Bounding an observable with 2-RDM conditions: 6 electrons in 5 orbitals of ethyl formate with its O3–C4 bond stretched to 1.70 Å

Ethyl formate (C₃H₆O₂, SMILES CCOC=O, with its heavy atoms numbered from the left), with its O3–C4 bond stretched from 1.32 to 1.70 Å. Bond lengths in Å: C4–O5 1.20. We keep 6 electrons in 5 localized RHF/6-31G orbitals, and freeze the other 34. Filled in the mean field: 1 = π(C4–O5), 2 = p(O5), 3 = σ(O3–C4). Empty: 4 = σ*(O3–C4), 5 = π*(C4–O5).

H = Σ h_pq E_pq + ½ Σ (pq|rs)(E_pq E_rs − δ_qr E_ps), where E_pq = a_p†a_q + b_p†b_q, and a and b annihilate up and down electrons. Our bounds are for this finite model, defined by these rounded integrals, with h_pq = h_qp, (pq|rs) = (qp|rs) = (rs|pq) and all others zero. All energies are in millihartree.
h11 = −2909, h22 = −2972, h33 = −2537, h44 = −2138, h55 = −2425, h13 = −1, h15 = 252, h23 = −127, h24 = −132, h34 = 202, h45 = −2
(11|11) = 589, (11|22) = 580, (11|33) = 306, (11|44) = 384, (11|55) = 522, (22|22) = 721, (22|33) = 281, (22|44) = 368, (22|55) = 482, (33|33) = 664, (33|44) = 584, (33|55) = 382, (44|44) = 590, (44|55) = 455, (55|55) = 551
(12|12) = 27, (13|13) = 6, (14|14) = 11, (15|15) = 160, (23|23) = 10, (24|24) = 57, (25|25) = 14, (34|34) = 175, (35|35) = 15, (45|45) = 25
(11|15) = −101, (11|23) = 19, (11|24) = 63, (11|34) = −81, (22|15) = −152, (22|23) = 11, (22|24) = 117, (22|34) = −64, (33|15) = 73, (33|23) = −10, (33|24) = −73, (33|34) = 78, (44|15) = 64, (44|23) = 7, (44|24) = −53, (44|34) = 1, (55|15) = 8, (55|23) = 24, (55|24) = 13, (55|34) = −97
(12|13) = 2, (12|14) = 4, (12|25) = −16, (12|35) = 4, (12|45) = −11, (13|14) = −7, (13|25) = 3, (13|35) = 9, (13|45) = −11, (14|25) = −8, (14|35) = −10, (14|45) = 11, (15|23) = 11, (15|24) = −74, (15|34) = −26, (23|24) = −3, (23|34) = −39, (24|34) = −9, (25|35) = 3, (25|45) = −1, (35|45) = −17

We want two-sided bounds on A = n4 + n5, the number of electrons excited into σ*(O3–C4) and π*(C4–O5), in the lowest singlet. Which conditions matter for it? The variational 2-RDM (two-electron reduced density matrix) lower bound, or bootstrap, is a semidefinite program. Its unknowns are the one- and two-body moments (expectation values), and it minimizes ⟨H⟩ under conditions that the true state meets. The moments that it finds, the minimizer, need not be those of any state. They can be taken real, and averaged over spin rotations. We start with the sum rules ⟨N⟩ = 6, ⟨E_pq N⟩ = 6⟨E_pq⟩ and ⟨S²⟩ = 0, and with ⟨O†O⟩ ≥ 0 for every O that removes two electrons (the P condition), adds two (Q) or moves one (G). To bound A, we minimize ⟨A⟩ or ⟨−A⟩ instead, with the ceiling ⟨H⟩ ≤ −10350.43, which is just above the energy of the trial state. At each step we try further conditions, going on to larger ones, up to a limit, if none gains much. We shortlist them by their results, and from that list keep the cheapest that narrows the range at least half as much as the best. Tables also give the gain in the energy bound.

For orbital 1, say, α1 = a1†a1, β1 = b1†b1, α1′ = 1 − α1, n1 = E11, m1 = 2 − n1, S1 is its spin, and z1, s1 and d1 project on zero, single and double occupation. A configuration lists the number of electrons in each orbital. We compare with a trial state, here the lowest singlet eigenvector, at −10350.434. Its main configurations, with their weights rounded down, are 22200 93.5%, 02202 2.8%, 22020 1.6%, 11211 1.0%, 12201 0.17%, 12111 0.12%. Numbers are computed in floating point unless they are called proved. Proved bounds are rounded outwards. Unproved energies and gains can be off by 1 in their last digit, as we round them so that they add up. Working uses the printed numbers, an expectation value given without working uses the unrounded moments, and a 0 may be a small number rounded.

The trial state has ⟨A⟩ = 0.1286. Adding λA to H, made Hermitian, would change its energy by λ⟨A⟩ − ½χλ² to second order, with χ = 0.487 per hartree. So actual states with a small extra energy g can shift ⟨A⟩ by about √(2χg). P, Q and G bound the energy by −10352.510, which is g = 2.080 below the ceiling, and that suggests a range of ±0.0450. Diagonalizing H + λA for all λ shows that actual singlet states within that g shift it by −0.0410 and +0.0490 at most.

Step 1. The range is 0.0933 to 0.1876, a width of 0.0943. We always look at the end that is further from the trial state's value. Here that is the upper end, the minimizer of ⟨−A⟩. We show a few of the moments, rounded, in units of 10⁻⁴. We mostly pick ones that differ a lot from the trial state's, or that A or a test below depends on.
moment | meaning | trial state | minimizer
m1 | holes in π(C4–O5) | 740 | 1091
n4 | electrons in σ*(O3–C4) | 541 | 727
n5 | electrons in π*(C4–O5) | 745 | 1149
m1n5 | holes in π(C4–O5) times electrons in π*(C4–O5) | 1341 | 2049
n4n5 | electrons in σ*(O3–C4) times electrons in π*(C4–O5) | 169 | 412
E51² | a pair from π(C4–O5) to π*(C4–O5) | −3317 | −4003
E53E54 | electrons from σ(O3–C4) to π*(C4–O5) and from σ*(O3–C4) to π*(C4–O5) | 5 | 101
Against the trial state, the minimizer changes the terms of H that move no electrons by +28.63. Among the others, it saves most on moving a pair from π(C4–O5) to π*(C4–O5) (−10.98), then a pair from σ(O3–C4) to σ*(O3–C4) (−6.91), then two electrons from π(C4–O5) and p(O5) to σ*(O3–C4) and π*(C4–O5) (−3.50).
With K = n4 + n5 electrons excited, ⟨K(K − 1)⟩/⟨K⟩ would be 1 for double excitations alone. It is 1.05 in the trial state and 1.27 in the minimizer, whose excitations come in larger bunches.

To find the numbered tests, we scan thousands of simple inequalities at the minimizer, and pick a few that it breaks, favouring short ones with a large estimated gain.

(1) An odd number of electrons in π(C4–O5), σ*(O3–C4) and π*(C4–O5) leaves a net spin. With Y = m1 + n4 − n5 − 1 and T = S1 + S4 + S5, Y + 2Tz is odd, so its square is at least 1, and averaging over rotations gives 3Y² + 4T² ≥ 3.
⟨Y²⟩ = ⟨1 − m1 − n4 + 3 n5 + 2 z1 + 2 d4 + 2 d5 + 2 m1n4 − 2 m1n5 − 2 n4n5⟩ = 10000 − 1091 − 727 + 3(1149) + 2(439) + 2(277) + 2(501) + 2(276) − 2(2049) − 2(412) = 9693
⟨T²⟩ = ⟨¾ s1 + ¾ s4 + ¾ s5 + 2 S1·S4 + 2 S1·S5 + 2 S4·S5⟩ = ¾(212) + ¾(173) + ¾(147) + 2(−3) + 2(−100) + 2(−20) = 153
⟨3Y² + 4T² − 3⟩ = 3(9693) + 4(153) − 30000 = −309, which is impossible. The trial state gives 68.

Erdahl's T1 condition is ⟨O†O + OO†⟩ ≥ 0 for any sum O of products of three annihilators. The three-body terms cancel.
(2) This tests the amplitude for moving two electrons from σ(O3–C4) and σ*(O3–C4) to π*(C4–O5) with the T1 operators u = a1a5b5, v = a1a3b4 and w = a1b3a4, writing (u,v) for ⟨u†v + vu†⟩.
(u,u) = ⟨α1α5β5 + α1′α5′β5′⟩ = ⟨½ m1 + d5 − ½ m1n5⟩ = ½(1091) + 501 − ½(2049) = 22
(v,v) = ⟨α1α3β4 + α1′α3′β4′⟩ = ⟨½ n4 + ¼ m1m3 − ¼ m1n4 − ¼ m3n4 + ⅓ S1·S3 − ⅓ S1·S4 − ⅓ S3·S4⟩ = ½(727) + ¼(178) − ¼(276) − ¼(1032) + ⅓(−22) − ⅓(−3) − ⅓(−2) ≈ 75
(w,w) = ⟨α1β3α4 + α1′β3′α4′⟩ = ⟨½ n4 + ¼ m1m3 − ¼ m1n4 − ¼ m3n4 − ⅓ S1·S3 + ⅓ S1·S4 − ⅓ S3·S4⟩ = ½(727) + ¼(178) − ¼(276) − ¼(1032) − ⅓(−22) + ⅓(−3) − ⅓(−2) = 88
(u,v) = ⟨a5†b5†b4a3⟩ = ⟨½ E53E54⟩ = ½(101) = 50.5
(u,w) = ⟨−a5†b5†b3a4⟩ = ⟨−½ E53E54⟩ = −½(101) = −50.5
(v,w) = ⟨−a3†b4†b3a4⟩ = ⟨⅔ S3·S4⟩ = ⅔(−2) ≈ −1.3
For O = 3u − v + w, (O,O) = 9(22) + 75 + 88 − 6(50.5) + 6(−50.5) − 2(−1.3) ≈ −242, which is impossible. The trial state gives 104.

(3) X = n5 − m1, the electrons in π(C4–O5) and π*(C4–O5) less 2, takes integer values, so X² ≥ X.
⟨X⟩ = ⟨n5 − m1⟩ = 1149 − 1091 = 58
⟨X²⟩ = ⟨m1 + n5 + 2 z1 + 2 d5 − 2 m1n5⟩ = 1091 + 1149 + 2(439) + 2(501) − 2(2049) = 22
⟨½X(X − 1)⟩ = ½(22) − ½(58) = −18, which is impossible. The trial state gives 3.4.

T2 is like T1, but for products of a creator followed by two annihilators. T2′ extends T2 by letting each of its two squares add its own single annihilators, on any of the same orbitals, to O. Braces limit O to some orbitals. Three sets in braces give the orbitals for each of O's three factors. Doublet or quartet limits O to that spin. We can ask that a few orbitals have a positive reduced density matrix, with only the electron numbers and spins that the other orbitals can complete. Its higher moments are new unknowns, shared with any other condition on those orbitals. The Brillouin conditions are ⟨[H, E_pq]⟩ = 0, which holds in any eigenstate.
A condition's cost is its number of Lagrange multipliers: one for an equation or inequality, and r(r + 1)/2 for each spin block with r rows, which makes 1000 for P, Q and G.
To search for good orbitals for a type of condition, we estimate the gains of many choices for the end that we look at, solve with up to three of the most promising, and list the best for that end. Other candidates may just take the orbitals of a numbered test. In all we solve with 22 conditions, and list 10. From a long list like this one we also drop some at random, but never the best of all for that end.
condition | cost | energy gain | least ⟨A⟩ | greatest ⟨A⟩ | width
(1) alone | 1 | 0.088 | 0.0939 | 0.1866 | 0.0927
quartet T2 on {1,2} | 3 | 0.000 | 0.0933 | 0.1876 | 0.0943
quartet T2 on {2,4}†{1}{5} | 3 | 0.098 | 0.0939 | 0.1864 | 0.0925
Brillouin conditions | 10 | 0.000 | 0.0934 | 0.1875 | 0.0941
density matrix of {1,5} | 15 | 0.056 | 0.0935 | 0.1863 | 0.0928
T1 on {1}{3,5}{4,5} | 34 | 0.089 | 0.0937 | 0.1858 | 0.0921
(2) for every choice of orbitals | 60 | 0.089 | 0.0937 | 0.1858 | 0.0921
T2 on {3,4,5}†{1}{1,4,5} | 141 | 0.319 | 0.0964 | 0.1836 | 0.0872
T1 on {1,3,4,5} | 220 | 0.401 | 0.0961 | 0.1806 | 0.0845
T2′ on {1,3,4}†{1}{1,2,5} | 346 | 0.355 | 0.0964 | 0.1826 | 0.0862
The Brillouin conditions close 0% of the energy gap, and under 1% of the range. We keep T2 on {3,4,5}†{1}{1,4,5}.

Step 2. We look at the upper end, the minimizer of ⟨−A⟩.
moment | meaning | trial state | minimizer
m1 | holes in π(C4–O5) | 740 | 1058
n4 | electrons in σ*(O3–C4) | 541 | 701
n5 | electrons in π*(C4–O5) | 745 | 1135
m1n5 | holes in π(C4–O5) times electrons in π*(C4–O5) | 1341 | 1985
E51² | a pair from π(C4–O5) to π*(C4–O5) | −3317 | −3947
⟨K(K − 1)⟩/⟨K⟩ is 1.22, against 1.05 in the trial state.

(4) This tests the amplitude for moving two electrons from σ(O3–C4) and σ*(O3–C4) to π*(C4–O5) with the T1 operators u = a1b3a4, v = a1a5b5 and w = a2b3a5.
(u,u) = ⟨α1β3α4 + α1′β3′α4′⟩ = ⟨½ n4 + ¼ m1m3 − ¼ m1n4 − ¼ m3n4 − ⅓ S1·S3 + ⅓ S1·S4 − ⅓ S3·S4⟩ = 78
(v,v) = ⟨α1α5β5 + α1′α5′β5′⟩ = ⟨½ m1 + d5 − ½ m1n5⟩ = 16
(w,w) = ⟨α2β3α5 + α2′β3′α5′⟩ = ⟨½ n5 + ¼ m2m3 − ¼ m2n5 − ¼ m3n5 − ⅓ S2·S3 + ⅓ S2·S5 − ⅓ S3·S5⟩ = 477
(u,v) = ⟨−a5†b5†b3a4⟩ = ⟨−½ E53E54⟩ = −44
(u,w) = ⟨a2†a5†a4a1⟩ = ⟨⅙ E21E54 − ⅙ E51E24⟩ = 161
(v,w) = ⟨−a1†b5†b3a2⟩ = ⟨−⅓ E12E53 − ⅙ E52E13⟩ = 10
For O = 4u + 4v − w, (O,O) = 16(78) + 16(16) + 477 + 32(−44) − 8(161) − 8(10) = −795, which is impossible. The trial state gives 352.

We solve with 11 conditions, and list 6.
condition | cost | energy gain | least ⟨A⟩ | greatest ⟨A⟩ | width
(4) with any coefficients | 6 | 0.105 | 0.0971 | 0.1814 | 0.0843
Brillouin conditions | 10 | 0.000 | 0.0965 | 0.1835 | 0.0870
T1 on {2,3,4} | 37 | 0.212 | 0.0977 | 0.1787 | 0.0810
quartet T2 on {3,4,5} | 45 | 0.054 | 0.0967 | 0.1823 | 0.0856
quartet T1 | 55 | 0.000 | 0.0964 | 0.1836 | 0.0872
quartet T2 on {2,3,5}†{1,4,5}{3,4,5} | 171 | 0.392 | 0.0995 | 0.1756 | 0.0761
We keep T1 on {2,3,4}.

Step 3. We look at the upper end, the minimizer of ⟨−A⟩.
moment | meaning | trial state | minimizer
m1 | holes in π(C4–O5) | 740 | 1034
n4 | electrons in σ*(O3–C4) | 541 | 693
n5 | electrons in π*(C4–O5) | 745 | 1094
m3n4 | holes in σ(O3–C4) times electrons in σ*(O3–C4) | 745 | 960
E51² | a pair from π(C4–O5) to π*(C4–O5) | −3317 | −3912

(5) This tests the amplitude for moving two electrons from π(C4–O5) and p(O5) to σ*(O3–C4) and π*(C4–O5) with the T2 operators u = E13a4, v = E54a4 and w = E53a2.
(u,u) = ⟨m3 − ½ m1m3 + ½ m1n4 − ½ m3n4 − 2 S1·S3⟩ = 84
(v,v) = ⟨½ n5 + d4 − ½ n4n5⟩ = 657
(w,w) = ⟨2 − m2 − m3 − n5 + ½ m2m3 + ½ m2n5 + ½ m3n5 − 2 S3·S5⟩ = 18404
(u,v) = ⟨½ E31E54⟩ = 170
(u,w) = ⟨−½ E51E42⟩ = −1076
(v,w) = ⟨½ E42E43⟩ = 238
For O = 16u − 4v + w, (O,O) = 256(84) + 16(657) + 18404 − 128(170) + 32(−1076) − 8(238) = −7676, which is impossible. The trial state gives 5600.

We solve with 22 conditions, and list 10.
condition | cost | energy gain | least ⟨A⟩ | greatest ⟨A⟩ | width
(5) alone | 1 | 0.059 | 0.0981 | 0.1778 | 0.0797
Brillouin conditions | 10 | 0.000 | 0.0978 | 0.1786 | 0.0808
T2′ on {1,2} | 81 | 0.000 | 0.0977 | 0.1787 | 0.0810
density matrix of {2,3,4} | 91 | 0.138 | 0.0987 | 0.1755 | 0.0768
T2 on {1,5}†{2,4}{3,4} | 126 | 0.220 | 0.0995 | 0.1738 | 0.0743
T1 on {1,3,4,5} | 220 | 0.132 | 0.0986 | 0.1756 | 0.0770
density matrices of {2,3,4}, {2,3,5} and {3,4,5} | 273 | 0.403 | 0.1013 | 0.1700 | 0.0687
density matrix of {1,3,4,5} | 475 | 0.881 | 0.1069 | 0.1589 | 0.0520
T2′ on {2,3,5}†{1,3}{4,5} | 673 | 0.210 | 0.0995 | 0.1745 | 0.0750
all of T1 | 875 | 0.872 | 0.1067 | 0.1590 | 0.0523
We keep the density matrix of {1,3,4,5}.

Step 4. We look at the upper end, the minimizer of ⟨−A⟩.
moment | meaning | trial state | minimizer
m1 | holes in π(C4–O5) | 740 | 932
n4 | electrons in σ*(O3–C4) | 541 | 645
n5 | electrons in π*(C4–O5) | 745 | 945
E43² | a pair from σ(O3–C4) to σ*(O3–C4) | −2611 | −2814
E51² | a pair from π(C4–O5) to π*(C4–O5) | −3317 | −3719

We solve with 17 conditions, and list 9.
condition | cost | energy gain | least ⟨A⟩ | greatest ⟨A⟩ | width
Brillouin conditions | 10 | 0.001 | 0.1070 | 0.1588 | 0.0518
density matrix of {1,2,3} | 91 | 0.000 | 0.1069 | 0.1589 | 0.0520
T2 on {2,3,4,5}†{1,5}{1,5} | 146 | 0.002 | 0.1069 | 0.1588 | 0.0519
T1 on {2,3,4,5} | 220 | 0.009 | 0.1070 | 0.1587 | 0.0517
density matrices of {1,2,3}, {1,2,4} and {1,2,5} | 273 | 0.000 | 0.1069 | 0.1589 | 0.0520
density matrix of {1,2,4,5} | 475 | 0.475 | 0.1162 | 0.1437 | 0.0275
T2 on {2,3,4}†{1,5}{2,3,4} | 837 | 0.106 | 0.1085 | 0.1561 | 0.0476
all of T1 | 875 | 0.181 | 0.1096 | 0.1536 | 0.0440
T2′ on {1,2,3}†{4,5}{1,2,4,5} | 1201 | 0.129 | 0.1091 | 0.1557 | 0.0466
We keep the density matrix of {1,2,4,5}.

For comparison, we add whole conditions to P, Q and G in place of ours.
condition | cost | energy gap | width | width with the Brillouin conditions too
all of T1 | 875 | 0.673 | 0.0523 | 0.0522
all of T2′ | 10455 | 0.031 | 0.0116 | 0.0116

For the conditions that we kept, the Lagrange multipliers write A and −A as constants plus terms with nonnegative expectation values (sum-of-squares certificates, too long to print). Rounding them and the trial state, checking in exact arithmetic and rounding the result outwards proves 0.1161 ≤ ⟨A⟩ ≤ 0.1438.